A Delsarte–Yudin test of the axes through the vectors with 3 nonzero entries ±1 in 4 dimensions as a ground state of exp(−2r)/r on ℝP³

N = 16 undirected axes in ℝ⁴ act as classical particles. Two at an angle θ have the distance r = sin θ. (As unit quaternions they are orientations of a rigid body, and θ is half the rotation angle.) The energy E sums exp(−2r)/r over all 120 pairs, and E₀ is its minimum. The candidate is the axes through the vectors in ℝ⁴ with 3 entries ±1 and any others 0, normalized.

Bounds are rounded outwards (lower ones down, upper ones up). Unlike other decimals, differences from a bound (also as percentages) use its printed value.

A vector that shares j nonzero positions with a given one, i of them with the opposite sign, can be chosen in C(3, j) C(j, i) C(1, 3 − j) 2^(3 − j) ways, and the inner product is (j − 2i)/3. Opposite points share an axis, so the counts at ± each inner product are added and halved.

Write exp(−2r)/r as f(t), with t = cos²θ. The zonal polynomials of ℝP³ are P₁ = (4t − 1)/3, P₂ = (16t² − 12t + 1)/5, P₃ = (64t³ − 80t² + 24t − 1)/7, P₄ = (256t⁴ − 448t³ + 240t² − 40t + 1)/9, … Decimals are calculated from unrounded values, and then rounded.
t | partners n | f | P₁ | P₂ | P₃ | P₄
0 | 6 | 0.135335 | −1/3 | 1/5 | −1/7 | 1/9
1/9 | 3 | 0.16094 | −5/27 | −11/405 | 559/5103 | −6935/59049
4/9 | 6 | 0.302154 | 7/27 | −19/81 | −377/5103 | 8449/59049
So E/N = ½ Σ n f = 1.55388. The candidate's structure factors S_k = 1 + Σ n P_k are S₁ = 0, S₂ = 32/45, S₃ = 16/567, S₄ = 176/81, so it's a 1-design. Any configuration's S_k are sums of squares, and for h = Σ c_k P_k,
2E/N = 16c₀ − h(1) + Σ n (f − h) + Σ_(k≥1) c_k S_k.
A bound needs h ≤ f and c₁, c₂, … ≥ 0.

Interpolating f at its own 0, 1/9, 1/9, 4/9, 4/9 gives Newton coefficients 0.135335, 0.230438, 0.277132, 0.472739, 0.784449, and h = 0.25701 + 0.532913 P₁ + 0.367818 P₂ + 0.144655 P₃ + 0.0275783 P₄. It proves E₀/N ≥ 1.3910, and misses the candidate by (c₂S₂ + c₃S₃ + c₄S₄)/2 ≈ 0.163.

In an ideal 2-design, the 15 partners would have Σt = 3, Σt² = 1. Radau quadrature puts them at 0 and the root of 3t − 1, with weights 6, 9. The divided differences of f at 0, 1/3, 1/3 are
order 0: 0.135335, 0.239247, 0.239247
order 1: 0.311734, 0.472451
order 2: 0.482151
Newton's products expand as
t = 1/4 + (3/4) P₁
t(t − 1/3) = 1/24 + (5/16) P₁ + (5/16) P₂
So h = 0.233358 + 0.384473 P₁ + 0.150672 P₂. The slack f − h = t(t − 1/3)² f⁽³⁾(ξ)/6 is nonnegative, like every derivative of f. Hence E₀/N ≥ (16c₀ − h(1))/2 ≈ (16 × 0.233358 − 0.768503)/2, and
1.4826 ≤ E₀/N ≤ 1.5539.

These bounds differ by 0.0713, which is 11% of the 0.677 saved over random positions. Of the slack, 6.0% comes from t = 1/9, 18.8% from t = 4/9 and 75.2% from S₂. The candidate is not a ground state: numerical descent reaches a verified E/N ≤ 1.4941, which is below the candidate's E/N by 0.0598, or 84% of the gap. So 1.4826 ≤ E₀/N ≤ 1.4941.

Lower degrees give 1.40 (degree 1, contacts at 0.2).